Ground-state bootstrap of two coupled Kerr oscillators

Bosonic modes a and b have, with no cut-off on the number of quanta,
  H = a†²a² − a†a + b†²b² − 4b†b + 2(a†b + b†a).
Bound its lowest eigenvalue E₀ on both sides.

Bounds, including derived ones, are rounded outwards (lower ones down, upper ones up). Widths, growth factors and percentages come from the printed numbers.

H conserves a†a + b†b. Means are taken in a ground state, averaged over all phase rotations that fix H and complex conjugation, so they are real. The equations of motion are
  [a, H] = 2a†a² − a + 2b
  [b, H] = 2b†b² + 2a − 4b
Stationarity, ⟨[O, H]⟩ = 0, gives
  O = a†b: −2⟨a†b†a²⟩ + 2⟨b†²ab⟩ + 2⟨a†a⟩ − 3⟨b†a⟩ − 2⟨b†b⟩ = 0
No operator lowers the ground energy, so ⟨O†[H, O]⟩ ≥ 0:
  O = a: −2⟨a†²a²⟩ + ⟨a†a⟩ − 2⟨b†a⟩ ≥ 0
  O = a†: 2⟨a†²a²⟩ + 3⟨a†a⟩ + 2⟨b†a⟩ − 1 ≥ 0
  O = b: −2⟨b†²b²⟩ − 2⟨b†a⟩ + 4⟨b†b⟩ ≥ 0
  O = b†: 2⟨b†²b²⟩ + 2⟨b†a⟩ − 4 ≥ 0
  O = a†a: −2⟨b†a⟩ ≥ 0
  O = a†b: 2⟨a†²b†a²b⟩ − 2⟨a†b†²ab²⟩ − 2⟨a†b†a²⟩ + 7⟨a†b†ab⟩ + 2⟨b†²ab⟩ − 2⟨b†²b²⟩ − 2⟨b†a⟩ + 3⟨b†b⟩ ≥ 0

For a short certificate, H equals −14.24 + Σ v†Gv, where the positive pivots of G's Gaussian elimination show that it is a sum of squares:
  v = (b†b, b†a, a†b, a†a, 1), G = [0.9268, 0.2513, −0.407, −0.3914, −2.5557; 0.2513, 0.2613, −0.1166, −0.4497, 0.4789; −0.407, −0.1166, 0.1846, 0.194, 1.0758; −0.3914, −0.4497, 0.194, 0.8028, −1.03205; −2.5557, 0.4789, 1.0758, −1.03205, 14.24], pivots ≈ 0.93, 0.19, 0.0057, 0.0050, 0.049
    v†Gv = 0.8028a†²a² − 0.2557(a†²ab + a†b†a²) − 0.1166(a†²b² + b†²a²) − 0.3369a†b†ab − 0.1557(a†b†b² + b†²ab) + 0.9268b†²b² − a†a + 2(a†b + b†a) − 4b†b + 14.24
  v = (b², ab, a²), G = [0.0732, 0.1557, 0.1166; 0.1557, 0.3369, 0.2557; 0.1166, 0.2557, 0.1972], pivots ≈ 0.073, 0.0057, 0.0011
    v†Gv = 0.1972a†²a² + 0.2557(a†²ab + a†b†a²) + 0.1166(a†²b² + b†²a²) + 0.3369a†b†ab + 0.1557(a†b†b² + b†²ab) + 0.0732b†²b²
So E₀ ≥ −14.24. With squares only, the optimum has ⟨(a†a + b†b − 5)(a†a + b†b − 6)⟩ = −0.11, which no whole number of quanta allows. Imposing the sign of such products, near the mean numbers that diagonalization gives for the Kerr modes and their total, closes 7.4% of its distance from the best upper bound found below.

By themselves, squares O†O with O above degree 2 add nothing, since their leading terms can't cancel. They count in the rows that impose both ⟨O†O⟩ ≥ 0 and ⟨O†[H, O]⟩ ≥ 0, which do not use the products. The table has the least and greatest ⟨H⟩ that the constraints allow, for all O up to a degree, from exactly checked semidefinite duals. The width between them is relative to 3.18, the best upper bound's gain over the best coherent state, whose energy is about −10.902.

constraints | free moments | lower | upper | width | seconds
squares only | 9 | −14.1784 | none | — | 0.06
squares and such products | 9 | −14.1709 | none | — | 0.1
both, degree 2 | 14 | −14.171 | −4.43 | 3.1 | 0.1
both, degree 3 | 23 | −14.119 | −13.57 | 0.17 | 0.3
both, degree 4 | 34 | −14.115 | −13.979 | 0.043 | 0.6
both, degree 5 | 47 | −14.07702916 | −14.07702915 | 3.1×10⁻⁹ | 2

A trial state with 30 oscillator states a mode gives E₀ ≤ −14.07702915. With constraints left out at degree 4, each bound's distance from the opposite end of the best interval, [−14.07702916, −14.07702915], grows by the factor in brackets:

restriction | lower | upper
O above degree 2 only annihilates | −14.171 (×2.5) | −5.18 (×91)
O above degree 2 has at most one creation operator | −14.116 (×1.0) | −5.60 (×86)
no O above degree 2 mixes modes | −14.132 (×1.4) | −9.86 (×43)
⟨O†[H, O]⟩ ≥ 0 only to degree 3, stationarity kept | −14.115 (×1.0) | −13.96 (×1.2)
⟨O†O⟩ only to degree 3 | −14.115 (×1.0) | −13.93 (×1.5)

With ⟨H⟩ at most the trial state's energy, the constraints bound other means, beside uncertified values.

mean of | certified at degree 4 | an optimum with squares only
a†a | [1.93, 2.20] | 2.06
b†b | [3.06, 3.36] | 3.21
a†²a² | [2.45, 3.33] | 2.86
a†b + b†a | [−5.21, −4.66] | −4.94
a†b†ab | [5.2, 6.7] | 6.01

The best coherent state, rounded to a = −1.3 and b = 1.7, gives E₀ ≤ −10.881. On the Fock states |0, 5⟩, |1, 4⟩, |2, 3⟩, |3, 2⟩, |4, 1⟩,
  H = [0, 2√5, 0, 0, 0; 2√5, −5, 4√2, 0, 0; 0, 4√2, −6, 6, 0; 0, 0, 6, −3, 4√2; 0, 0, 0, 4√2, 4],
and the vector (0.24, −0.74, 1, −0.65, 0.2) gives E₀ ≤ −14.062. The ratio ⟨a†²a²⟩/⟨a†a⟩² is in [0.50, 0.90], so the number distribution is narrower than Poisson's.